A lower bound worked in full for H₃SiNH with Si–N at 2.1 Å, (3e, 3o)

The model geometry is Cs, with these bond lengths in Å: Si–N 1.76; N–H1 1.02; Si–H2 1.50; Si–H3, Si–H4 1.49. Angles: H2–Si–N 117°, H3–Si–N 107°, H1–N–Si 117°. Dihedrals: H3–Si–N–H1 −122°, H2–Si–N–H1 0°. From there Si–N is set to 2.1 Å, the pieces moving rigidly. H is the Coulomb Hamiltonian of 3 electrons in the 3 natural orbitals of a ²A″ CASSCF/cc-pVDZ solution, with 11 inner orbitals (9 a′, 2 a″) kept full.

Orbitals (Cs labels; main atomic weights):
1 (a′): σ(Si–N); N 2p 62%, Si 3p 25%
2 (a″): N 2p
3 (a′): σ*(Si–N); Si 3p 40%, N 2p 28%

With E_pq = Σ_σ a†_pσ a_qσ, and leaving out the constant energy of the nuclei and inner orbitals, H = Σ h_pq E_pq + ½ Σ (pq|rs)(E_pq E_rs − δ_qr E_ps). The integrals below, rounded to whole millihartrees (mEh), define this finite model, whose lower bounds say nothing about the continuum. Those not related to them by permutation symmetry are zero.
h₁₁ = −1557, h₂₂ = −1469, h₃₃ = −1031, h₁₃ = 272
(11|11) = 560, (22|22) = 659, (33|33) = 543, (11|22) = 508, (11|33) = 533, (22|33) = 484
(12|12) = 31, (13|13) = 157, (23|23) = 22
(11|13) = −106, (12|23) = −20, (13|22) = −172, (13|33) = −88

Enclose its lowest doublet energy E by a trial state and a certificate short enough to check.

Energy bounds are rounded outwards (lower ones down, upper ones up), and floors on eigenvalues and the certificate's constant are rounded down. Gaps come from the printed energies.

The determinant Φ with occupations |210⟩ has E₀ = 2h₁₁ + h₂₂ + (11|11) + 2(11|22) − (12|12) = −3038. These orthogonal functions have its spin:
E₃₁²Φ/2, with coupling to Φ (13|13) = 157, lies −2h₁₁ + 2h₃₃ − (11|11) + (33|33) − 2(11|22) + 2(22|33) + (12|12) − (23|23) = 996 above it
E₂₁E₃₂Φ, with squared norm 2 and coupling to Φ −h₁₃ − (11|13) + 2(12|23) − (13|22) = −34
On Φ and these, H − E₀ has the lower triangle [0; 157, 996; −34, 8, 895]. The coefficients 1, −0.15, 0.04 give E ≤ −3038 − 26.074/1.0257 ≤ −3063.42. Full CI, which is numerically exact, gives E ≤ −3064.107, so the correlation energy E₀ − E is 26.107 mEh.

On 3 electrons, H is a sum over pairs of K = (h + h′)/2 + v, where h and h′ act on the pair's two electrons and v is their repulsion. A doublet has on average 1.5 singlet and 1.5 triplet pairs. Each costs at least K's lowest eigenvalue for its spin (the D condition). The normalized pair 11 has 2×(−1557)/2 + 560 = −997.0, and 12 has (−1557 − 1469)/2 + 508 ± 31. Here are K's blocks, as rounded lower triangles, each with a floor on its eigenvalues that was proved by exact elimination.
Singlet 11, 13, 22, 33: [−997.0; 42.4, −604.0; 31.0, −28.3, −810.0; 157.0, 67.9, 22.0, −488.0] ≥ −1045.5
Singlet 12, 23: [−974.0; −56.0, −744.0] ≥ −987.0
Triplet 12, 23: [−1036.0; 16.0, −788.0] ≥ −1037.1
Triplet 13: −918.0
So E ≥ −1.5×1045.5 − 1.5×1037.1 = −3123.9, a gap of 229% of the correlation energy.

Holes give the Q condition. The full shell has the Fock elements F₁₁ = −1557 + 560 + 2×508 − 31 + 2×533 − 157 = 897, F₂₂ = −1469 + 659 + 2×508 − 31 + 2×484 − 22 = 1121, F₃₃ = −1031 + 543 + 2×533 − 157 + 2×484 − 22 = 1367 and F₁₃ = −246, and the energy tr(h + F) = −672. Its 3 holes have −F for h and the same repulsion, and form 1.5 singlet and 1.5 triplet pairs.
Singlet 11, 13, 22, 33: [−337.0; 24.0, −442.0; 31.0, −28.3, −462.0; 157.0, 49.5, 22.0, −824.0] ≥ −874.7
Singlet 12, 23: [−470.0; −69.0, −738.0] ≥ −754.8
Triplet 12, 23: [−532.0; 29.0, −782.0] ≥ −785.4
Triplet 13: −756.0
So E ≥ −672 − 1.5×874.7 − 1.5×785.4 ≥ −3162.2, a gap of 376%.

Subtracting squares first does better. Let γ_pq = ⟨E_pq⟩ and Γ_pq,rs = Σ_στ ⟨a†_pσ a†_qτ a_sτ a_rσ⟩ = Γ_qp,sr = Γ_rs,pq in a real state, so that ⟨H⟩ = Σ h_pq γ_pq + ½ Σ (pr|qs) Γ_pq,rs. ‖B‖² is ⟨B†B⟩ summed over any spin components, P†_pq = a†_p↑a†_q↓ + a†_q↑a†_p↓ (one term if p = q), and σ_pq = a†_p σ a_q with Pauli's matrices.
s₁ = ‖σ₁₃ − 0.15σ₃₁ − 0.12σ₁₁ + 0.08σ₂₂‖² = 0.1107γ₁₁ + 0.0192γ₂₂ + 3γ₃₃ − 0.72γ₁₃ − 0.0432Γ₁₁,₁₁ + 0.0192Γ₁₂,₁₂ + 0.0384Γ₁₂,₂₁ − 2.045Γ₁₃,₁₃ − 1.0225Γ₁₃,₃₁ − 0.0192Γ₂₂,₂₂ + 0.612Γ₁₁,₁₃ + 0.9Γ₁₁,₃₃ − 0.272Γ₁₂,₂₃ − 0.136Γ₁₂,₃₂
s₂ = ‖σ₁₁ + 0.12σ₁₃ − 0.04σ₂₂ − 0.02σ₃₁‖² = 3.0012γ₁₁ + 0.0048γ₂₂ + 0.0432γ₃₃ + 0.72γ₁₃ − 3Γ₁₁,₁₁ + 0.08Γ₁₂,₁₂ + 0.16Γ₁₂,₂₁ − 0.0296Γ₁₃,₁₃ − 0.0148Γ₁₃,₃₁ − 0.0048Γ₂₂,₂₂ − 0.6Γ₁₁,₁₃ + 0.0144Γ₁₁,₃₃ + 0.016Γ₁₂,₂₃ + 0.008Γ₁₂,₃₂
s₃ = ‖P†₁₁ + 0.38P†₂₂ + 0.16P†₃₃‖² = 1.17 − γ₁₁ − 0.1444γ₂₂ − 0.0256γ₃₃ + 0.5Γ₁₁,₁₁ + 0.0722Γ₂₂,₂₂ + 0.0128Γ₃₃,₃₃ + 0.38Γ₁₁,₂₂ + 0.16Γ₁₁,₃₃ + 0.0608Γ₂₂,₃₃

In ⟨H⟩ − 149.2s₁ − 11.2s₂ − 70.5s₃, these coefficients change:
constant: −1.17×70.5 ≥ −82.49
γ₁₁: −1557 − 0.1107×149.2 − 3.0012×11.2 + 70.5 ≈ −1536.63
γ₂₂: −1469 − 0.0192×149.2 − 0.0048×11.2 + 0.1444×70.5 ≈ −1461.74
γ₃₃: −1031 − 3×149.2 − 0.0432×11.2 + 0.0256×70.5 ≈ −1477.28
γ₁₃: 544 + 0.72×149.2 − 0.72×11.2 = 643.36
Γ₁₁,₁₁: 280 + 0.0432×149.2 + 3×11.2 − 0.5×70.5 ≈ 284.8
Γ₁₂,₁₂: 508 − 0.0192×149.2 − 0.08×11.2 ≈ 504.24
Γ₁₂,₂₁: 31 − 0.0384×149.2 − 0.16×11.2 ≈ 23.48
Γ₁₃,₁₃: 533 + 2.045×149.2 + 0.0296×11.2 ≈ 838.45
Γ₁₃,₃₁: 157 + 1.0225×149.2 + 0.0148×11.2 ≈ 309.72
Γ₂₂,₂₂: 329.5 + 0.0192×149.2 + 0.0048×11.2 − 0.0722×70.5 ≈ 327.33
Γ₃₃,₃₃: 271.5 − 0.0128×70.5 ≈ 270.6
Γ₁₁,₁₃: −212 − 0.612×149.2 + 0.6×11.2 ≈ −296.59
Γ₁₁,₂₂: 31 − 0.38×70.5 = 4.21
Γ₁₁,₃₃: 157 − 0.9×149.2 − 0.0144×11.2 − 0.16×70.5 ≈ 11.28
Γ₁₂,₂₃: −40 + 0.272×149.2 − 0.016×11.2 ≈ 0.4
Γ₁₂,₃₂: −344 + 0.136×149.2 − 0.008×11.2 ≈ −323.8
Γ₂₂,₃₃: 22 − 0.0608×70.5 ≈ 17.71
Sharing each, unrounded, among its equal moments gives new integrals, and a new K.
Singlet 11, 13, 22, 33: [−967.04; 17.74, −358.79; 4.21, −28.28, −807.08; 11.28, 103.01, 17.71, −936.08] ≥ −971.55
Singlet 12, 23: [−971.47; −0.86, −963.51] ≥ −971.57
Triplet 12, 23: [−1018.42; 1.26, −1007.51] ≥ −1018.57
Triplet 13: at least −978.24
So E ≥ −82.49 − 1.5×971.57 − 1.5×1018.57 = −3067.70, a gap of 14%, and with the short trial state −3067.70 ≤ E ≤ −3063.42.

What each square buys, with the weights optimized afresh each time:
square | E ≥ with those up to it | E ≥ with all but it
s₁ | −3077.8 | −3094.4
s₂ | −3072.2 | −3077.8
s₃ | −3067.7 | −3072.2

A semidefinite program over all squares of aa, a†a† and a†a (DQG) certifies −3064.714 (a gap of 2.3%, in 0.02 s). Adding T1 and T2′, the sums of two squares of cubic operators whose three-electron terms cancel, gives −3064.108 (exact but for rounding).